A sum of squares for free fermions on two fused pentagons

The c are fermion operators, and n = c†c. There are N particles. Enclose the lowest eigenvalue E₀ of
  (a) H = −n₃ − n₇ + (2c†₁c₂ + 2c†₁c₅ + 2c†₁c₈ + 2c†₂c₃ + 2c†₃c₄ + 2c†₄c₅ + 2c†₅c₆ + 2c†₆c₇ + 2c†₇c₈ + h.c.); N = 6
  (b) H = n₁ − 2n₃ + n₅ − 2n₇ − (3c†₁c₂ + 3c†₁c₅ + 3c†₁c₈ + c†₂c₃ + 2c†₃c₄ + 3c†₄c₅ + 3c†₅c₆ + c†₆c₇ + 2c†₇c₈ + h.c.); N = 2

Bounds are rounded outwards (lower ones down, upper ones up). Unless stated otherwise, percentages come from the rounded numbers as printed.

(a) The aim is to write the energy as a constant plus squares A†A, whose means cannot be negative. H is unchanged by complex conjugation and the site permutations (1 5)(2 4)(6 8) and (2 8)(3 7)(4 6). Average the ground state over the group that these generate, and write ≃ between operators that then have equal means. Then H ≃ −2n₃ + 16c†₁c₂ + 4c†₁c₅ + 16c†₂c₃. Take
  A₁ = 4c₁ + 2c₂ + 3c₃ + 3c₄ + 3c₅ + 2c₆ + c₇ + 2c₈
    A₁†A₁ = 16n₁ + 4n₂ + 9n₃ + 9n₄ + 9n₅ + 4n₆ + n₇ + 4n₈ + (8c†₁c₂ + 12c†₁c₃ + 12c†₁c₄ + 12c†₁c₅ + 8c†₁c₆ + 4c†₁c₇ + 8c†₁c₈ + 6c†₂c₃ + 6c†₂c₄ + 6c†₂c₅ + 4c†₂c₆ + 2c†₂c₇ + 4c†₂c₈ + 9c†₃c₄ + 9c†₃c₅ + 6c†₃c₆ + 3c†₃c₇ + 6c†₃c₈ + 9c†₄c₅ + 6c†₄c₆ + 3c†₄c₇ + 6c†₄c₈ + 6c†₅c₆ + 3c†₅c₇ + 6c†₅c₈ + 2c†₆c₇ + 4c†₆c₈ + 2c†₇c₈ + h.c.) ≃ 25n₁ + 21n₂ + 10n₃ + 62c†₁c₂ + 56c†₁c₃ + 64c†₁c₄ + 24c†₁c₅ + 38c†₂c₃ + 20c†₂c₄ + 20c†₂c₆ + 34c†₂c₇ + 20c†₂c₈ + 6c†₃c₇
  A₂ = 2c†₂ + 3c†₃ + 3c†₄ − 10c†₅ + 4c†₆ + 2c†₇ + 4c†₈
    A₂†A₂ = 158 − 4n₂ − 9n₃ − 9n₄ − 100n₅ − 16n₆ − 4n₇ − 16n₈ − (6c†₂c₃ + 6c†₂c₄ − 20c†₂c₅ + 8c†₂c₆ + 4c†₂c₇ + 8c†₂c₈ + 9c†₃c₄ − 30c†₃c₅ + 12c†₃c₆ + 6c†₃c₇ + 12c†₃c₈ − 30c†₄c₅ + 12c†₄c₆ + 6c†₄c₇ + 12c†₄c₈ − 40c†₅c₆ − 20c†₅c₇ − 40c†₅c₈ + 8c†₆c₇ + 16c†₆c₈ + 8c†₇c₈ + h.c.) ≃ 158 − 100n₁ − 45n₂ − 13n₃ + 140c†₁c₂ + 100c†₁c₃ + 120c†₁c₄ − 62c†₂c₃ − 44c†₂c₄ − 40c†₂c₆ − 68c†₂c₇ − 40c†₂c₈ − 12c†₃c₇
  A₃ = 4c†₁ − 7c†₂ + 6c†₃ − 2c†₅
    A₃†A₃ = 105 − 16n₁ − 49n₂ − 36n₃ − 4n₅ + (28c†₁c₂ − 24c†₁c₃ + 8c†₁c₅ + 42c†₂c₃ − 14c†₂c₅ + 12c†₃c₅ + h.c.) ≃ 105 − 20n₁ − 49n₂ − 36n₃ + 56c†₁c₂ − 24c†₁c₃ − 28c†₁c₄ + 16c†₁c₅ + 84c†₂c₃
  (Σn − 6) ≃ −6 + 2n₁ + 4n₂ + 2n₃, whose mean is 0
Let W = 2A₁†A₁ + A₂†A₂ + 9A₃†A₃ + 115(Σn − 6), and compare it with the energy term by term:
operator | coefficient in W | in 48H
c†₁c₂ | 2·62 + 140 + 9·56 = 768 | 768
c†₁c₅ | 2·24 + 9·16 = 192 | 192
c†₂c₃ | 2·38 − 62 + 9·84 = 770 | 768
n₃ | 2·10 − 13 + 9·(−36) + 115·2 = −87 | −96
n₁ | 2·25 − 100 + 9·(−20) + 115·2 = 0 | 0
c†₁c₃ | 2·56 + 100 + 9·(−24) = −4 | 0
c†₁c₄ | 2·64 + 120 + 9·(−28) = −4 | 0
n₂ | 2·21 − 45 + 9·(−49) + 115·4 = 16 | 0
c†₂c₄ | 2·20 − 44 = −4 | 0
c†₂c₆ | 2·20 − 40 = 0 | 0
c†₂c₇ | 2·34 − 68 = 0 | 0
c†₂c₈ | 2·20 − 40 = 0 | 0
c†₃c₇ | 2·6 − 12 = 0 | 0
1 | 158 + 9·105 + 115·(−6) = 413 | 0
So 48H ≃ W − 413 − 16n₂ − 9n₃ + 4c†₁c₃ + 4c†₁c₄ − 2c†₂c₃ + 4c†₂c₄. As ⟨W⟩ ≥ 0 and products of n's have means in [0, 1] and the other terms in [−½, ½], E₀ ≥ (−413 − 16 − 9 − 2 − 2 − 1 − 2)/48 = −445/48 ≥ −9.2709.

For an upper bound, take the product (unnormalized; a ket lists its sites' occupations, and its own creation operators stand in the order of those sites):
  4|1110⟩ − 3|1101⟩ + 6|1011⟩ − 6|0111⟩ on sites 1, 2, 3 and 8, with ⟨c†₁c₂⟩ = −36/97, ⟨c†₁c₈⟩ = −24/97, ⟨c†₂c₃⟩ = −18/97, ⟨n₃⟩ = 88/97
  3|1110⟩ − 6|1101⟩ + 6|1011⟩ − 4|0111⟩ on sites 4, 5, 6 and 7, with ⟨c†₄c₅⟩ = −24/97, ⟨c†₅c₆⟩ = −36/97, ⟨c†₆c₇⟩ = −18/97, ⟨n₇⟩ = 88/97
The blocks are created one after another. Between two of them, hopping has mean 0, and densities are independent. This gives 8·(−36/97) + 8·(−24/97) + 8·(−18/97) = −624/97 from the hopping and −2·(88/97) = −176/97 from the site terms. So ⟨H⟩ = −800/97 ≤ −8.2474.

Hence −9.2709 ≤ E₀ ≤ −8.2474, a gap of 16% of the energy that the trial state gains by hopping (6.433). Numerically (uncertified) E₀ ≈ −8.9338, so the upper bound has 67% of the slack. Of the unrounded lower bound's slack in the ground state, in shares rounded to add up, the squares in turn hold 23%, 4%, 1%, and the leftover terms 72%.

(b) H is unchanged by complex conjugation and the site permutation (1 5)(2 6)(3 7)(4 8). Average the ground state over the group that these generate, and write ≃ between operators that then have equal means. Then H ≃ 2n₁ − 4n₃ − 12c†₁c₂ − 6c†₁c₅ − 12c†₁c₈ − 4c†₂c₃ − 8c†₃c₄. Take
  A₁ = 6c₂ − 4c₃ + 2c₅ − 3c₆ − 3c₈
    A₁†A₁ = 36n₂ + 16n₃ + 4n₅ + 9n₆ + 9n₈ − (24c†₂c₃ − 12c†₂c₅ + 18c†₂c₆ + 18c†₂c₈ + 8c†₃c₅ − 12c†₃c₆ − 12c†₃c₈ + 6c†₅c₆ + 6c†₅c₈ − 9c†₆c₈ + h.c.) ≃ 4n₁ + 45n₂ + 16n₃ + 9n₄ − 12c†₁c₂ − 12c†₁c₄ + 24c†₁c₆ − 16c†₁c₇ − 48c†₂c₃ + 18c†₂c₄ − 36c†₂c₆ + 24c†₂c₇ − 36c†₂c₈ + 24c†₃c₈
  A₂ = 3c₁ + 2c₂ + 3c₄ − 10c₅ + 7c₆ − c₇ − c₈
    A₂†A₂ = 9n₁ + 4n₂ + 9n₄ + 100n₅ + 49n₆ + n₇ + n₈ + (6c†₁c₂ + 9c†₁c₄ − 30c†₁c₅ + 21c†₁c₆ − 3c†₁c₇ − 3c†₁c₈ + 6c†₂c₄ − 20c†₂c₅ + 14c†₂c₆ − 2c†₂c₇ − 2c†₂c₈ − 30c†₄c₅ + 21c†₄c₆ − 3c†₄c₇ − 3c†₄c₈ − 70c†₅c₆ + 10c†₅c₇ + 10c†₅c₈ − 7c†₆c₇ − 7c†₆c₈ + c†₇c₈ + h.c.) ≃ 109n₁ + 53n₂ + n₃ + 10n₄ − 128c†₁c₂ + 20c†₁c₃ + 38c†₁c₄ − 60c†₁c₅ + 2c†₁c₆ − 6c†₁c₇ − 66c†₁c₈ − 14c†₂c₃ − 2c†₂c₄ + 28c†₂c₆ − 4c†₂c₇ + 38c†₂c₈ + 2c†₃c₄ − 6c†₃c₈ − 6c†₄c₈
  A₃ = 9c₃ − 14c₄ + 7c₅ − c₈
    A₃†A₃ = 81n₃ + 196n₄ + 49n₅ + n₈ − (126c†₃c₄ − 63c†₃c₅ + 9c†₃c₈ + 98c†₄c₅ − 14c†₄c₈ + 7c†₅c₈ + h.c.) ≃ 49n₁ + 81n₃ + 197n₄ − 14c†₁c₄ + 126c†₁c₇ − 196c†₁c₈ − 252c†₃c₄ − 18c†₃c₈ + 28c†₄c₈
  A₄ = 6c†₁ + 3c†₂ + c†₄ + 5c†₅ + 2c†₆ + 6c†₇ + 6c†₈
    A₄†A₄ = 147 − 36n₁ − 9n₂ − n₄ − 25n₅ − 4n₆ − 36n₇ − 36n₈ − (18c†₁c₂ + 6c†₁c₄ + 30c†₁c₅ + 12c†₁c₆ + 36c†₁c₇ + 36c†₁c₈ + 3c†₂c₄ + 15c†₂c₅ + 6c†₂c₆ + 18c†₂c₇ + 18c†₂c₈ + 5c†₄c₅ + 2c†₄c₆ + 6c†₄c₇ + 6c†₄c₈ + 10c†₅c₆ + 30c†₅c₇ + 30c†₅c₈ + 12c†₆c₇ + 12c†₆c₈ + 36c†₇c₈ + h.c.) ≃ 147 − 61n₁ − 13n₂ − 36n₃ − 37n₄ − 56c†₁c₂ − 60c†₁c₃ − 72c†₁c₄ − 60c†₁c₅ − 54c†₁c₆ − 72c†₁c₇ − 82c†₁c₈ − 24c†₂c₃ − 30c†₂c₄ − 12c†₂c₆ − 36c†₂c₇ − 40c†₂c₈ − 72c†₃c₄ − 12c†₃c₈ − 12c†₄c₈
  (Σn − 2) ≃ −2 + 2n₁ + 2n₂ + 2n₃ + 2n₄, whose mean is 0
Let W = 2A₁†A₁ + 3A₂†A₂ + A₃†A₃ + A₄†A₄ − 120(Σn − 2):
operator | in W | in 40H
c†₁c₂ | 2·(−12) + 3·(−128) − 56 = −464 | −480
c†₁c₅ | 3·(−60) − 60 = −240 | −240
c†₁c₈ | 3·(−66) − 196 − 82 = −476 | −480
c†₂c₃ | 2·(−48) + 3·(−14) − 24 = −162 | −160
c†₃c₄ | 3·2 − 252 − 72 = −318 | −320
n₁ | 2·4 + 3·109 + 49 − 61 − 120·2 = 83 | 80
n₃ | 2·16 + 3 + 81 − 36 − 120·2 = −160 | −160
n₂ | 2·45 + 3·53 − 13 − 120·2 = −4 | 0
c†₁c₆ | 2·24 + 3·2 − 54 = 0 | 0
c†₂c₆ | 2·(−36) + 3·28 − 12 = 0 | 0
c†₂c₈ | 2·(−36) + 3·38 − 40 = 2 | 0
c†₁c₇ | 2·(−16) + 3·(−6) + 126 − 72 = 4 | 0
c†₂c₇ | 2·24 + 3·(−4) − 36 = 0 | 0
c†₃c₈ | 2·24 + 3·(−6) − 18 − 12 = 0 | 0
c†₁c₄ | 2·(−12) + 3·38 − 14 − 72 = 4 | 0
c†₂c₄ | 2·18 + 3·(−2) − 30 = 0 | 0
n₄ | 2·9 + 3·10 + 197 − 37 − 120·2 = −32 | 0
c†₄c₈ | 3·(−6) + 28 − 12 = −2 | 0
c†₁c₃ | 3·20 − 60 = 0 | 0
1 | 147 − 120·(−2) = 387 | 0
So 40H ≃ W − 387 − 3n₁ + 4n₂ + 32n₄ − 16c†₁c₂ − 4c†₁c₄ − 4c†₁c₇ − 4c†₁c₈ + 2c†₂c₃ − 2c†₂c₈ − 2c†₃c₄ + 2c†₄c₈. Thus E₀ ≥ (−387 − 3 − 8 − 2 − 2 − 2 − 1 − 1 − 1 − 1)/40 = −51/5 = −10.2.

For an upper bound, fill the orthogonal orbitals (2, 1, −2, −1, 1, 1, 3, 3) and (1, 1, 2, 2, 2, 1, 0, 0). Then γᵢⱼ = ⟨c†ᵢcⱼ⟩ is the sum of vᵢvⱼ/|v|² over the orbitals v, so γ₁₁ = γ₁₅ = γ₁₈ = 1/5, γ₂₂ = γ₆₆ = γ₆₇ = 1/10, γ₃₃ = 2/5, γ₄₄ = γ₅₅ = γ₇₇ = γ₈₈ = γ₇₈ = 3/10, γ₁₂ = 2/15, γ₂₃ = 1/15, γ₃₄ = 1/3, γ₄₅ = 7/30, γ₅₆ = 1/6. This gives −6·(2/15) − 12·(1/5) − 2·(1/15) − 4·(1/3) − 6·(7/30) − 6·(1/6) − 2·(1/10) − 4·(3/10) = −127/15 from the hopping and 1/5 − 2·(2/5) − 3/10 = −9/10 from the site terms. So ⟨H⟩ = −281/30 ≤ −9.3666.

Hence −10.2 ≤ E₀ ≤ −9.3666, a gap of 9.8% of the energy that the trial state gains by hopping (8.467). Numerically E₀ ≈ −9.4899, so the lower bound has 85% of the slack. The squares hold 1%, 1%, 2%, 8%, and the leftover terms 88%.